Local energies of the spin-1 compass bond-alternating chain

Each cell n ∈ ℤ has spins aₙ and bₙ of length 1 (ħ = 1), and

H = Σₙ [aˣₙbˣₙ + 1.5 bᶻₙaᶻₙ₊₁].

Bound the ground-state energy per cell, e, by Barta's inequality with Jastrow functions.

Bounds are rounded outwards (lower ones down, upper ones and ⟨H⟩ up), but a fraction's decimal after ≈ is rounded to the nearest. Gaps come from the printed bounds.

Turning every aₙ by π about z leaves no positive off-diagonal element. The ground state is then nonnegative, so for any ψ > 0, e is an average of the local energy Hψ/ψ per cell over configurations, and at least its minimum. For spins of length s and z component m, put ψ = φ Π √binomial(2s, s + m). A step from m to m ± 1 then contributes s ∓ m in place of a square root. A pattern lists the sites in the order a₁, b₁, a₂, … and repeats. In patterns, +, 0 and − are m = 1, 0 and −1.

For φ = 1 the local energy is 0.5 on ++, −1 on +0, −2.5 on +−, −0.25 on +++0 and −1.75 on ++0−, and a search of all patterns finds nothing lower than −2.5.

For φ = Πₙ u^((aᶻₙ)² + (bᶻₙ)²), lowering aᶻₙ and lowering bᶻₙ multiplies φ by u^(−2aᶻₙ − 2bᶻₙ + 2); lowering aᶻₙ and raising bᶻₙ, by u^(−2aᶻₙ + 2bᶻₙ + 2) (with the values before the move).

pattern | local energy | at u = 7/5
++ | 1.5 − u⁻² | 0.9898
+0 | −1 | −1.0000
+− | −1.5 − u⁻² | −2.0102
00 | −u² | −1.9600
+00− | −1.75 | −1.7500

Each piece of the local energy depends on at most two consecutive spins, so a configuration is a path through overlapping words, and the lowest is a cycle. The table shows a few, including the lowest from a search of them all, the pattern +−, so e ≥ −197/98 ≈ −2.0102.

For φ = Πₙ u^((aᶻₙ)² + (bᶻₙ)²) v^(bᶻₙaᶻₙ₊₁), lowering aᶻₙ and lowering bᶻₙ multiplies φ by u^(−2aᶻₙ − 2bᶻₙ + 2) v^(−bᶻₙ₋₁ − aᶻₙ₊₁); lowering aᶻₙ and raising bᶻₙ, by u^(−2aᶻₙ + 2bᶻₙ + 2) v^(−bᶻₙ₋₁ + aᶻₙ₊₁).

pattern | local energy | at u = 5/4, v = 1/2
++ | 1.5 − u⁻²v⁻² | −1.0600
+0 | −0.5(v⁻¹ + v) | −1.2500
+− | −1.5 − u⁻²v² | −1.6600
00 | −u² | −1.5625
++00 | −0.5u⁻² − 0.125(u²v⁻² + u²v²) − 0.25u² | −1.5407

With words of four spins, the search finds no cycle below the pattern +−, so e ≥ −1.66.

A matrix-product state of bond dimension 16 gives e ≤ −1.60308. Each row below optimizes one factor for every product of z components of its type and of even degree. Distances count places in the order above. The factors printed above were simplified, so a row of the same type can do better. A gap is the distance to −1.60308 as a fraction of |e| ≈ 1.60308.

products | factors | e ≥ | gap | some lowest patterns | ⟨H⟩ in ψ | time
one site | 2 | −2.00001 | 25% | +−, 00, −+ | −0.888 | 0.01 s
pairs, distance ≤ 1 | 4 | −1.641 | 2.4% | ++, +−, −+ | −1.379 | 0.02 s
pairs, distance ≤ 2 | 6 | −1.641 | 2.4% | ++, +−, −+ | −1.379 | 0.02 s
pairs, distance ≤ 3 | 8 | −1.641 | 2.4% | ++, +−, −+ | −1.379 | 0.07 s
degree ≤ 4, distance ≤ 1 | 6 | −1.638 | 2.2% | ++, +−, 00 | −1.396 | 0.01 s
degree ≤ 4, distance ≤ 2 | 16 | −1.638 | 2.2% | ++, +−, 00 | −1.411 | 0.04 s

So local energies and that state give −1.638 ≤ e ≤ −1.60308. The lower bound comes from the optimized factors of the row “degree ≤ 4, distance ≤ 1”, by a separate certificate that is not printed. For comparison, locally translation-invariant density matrices on five spins give e ≥ −1.60407 (0.5 s), a gap of 0.00099, which is 35 times narrower than the 0.03492 of local energies. Altogether, with those density matrices, −1.60407 ≤ e ≤ −1.60308.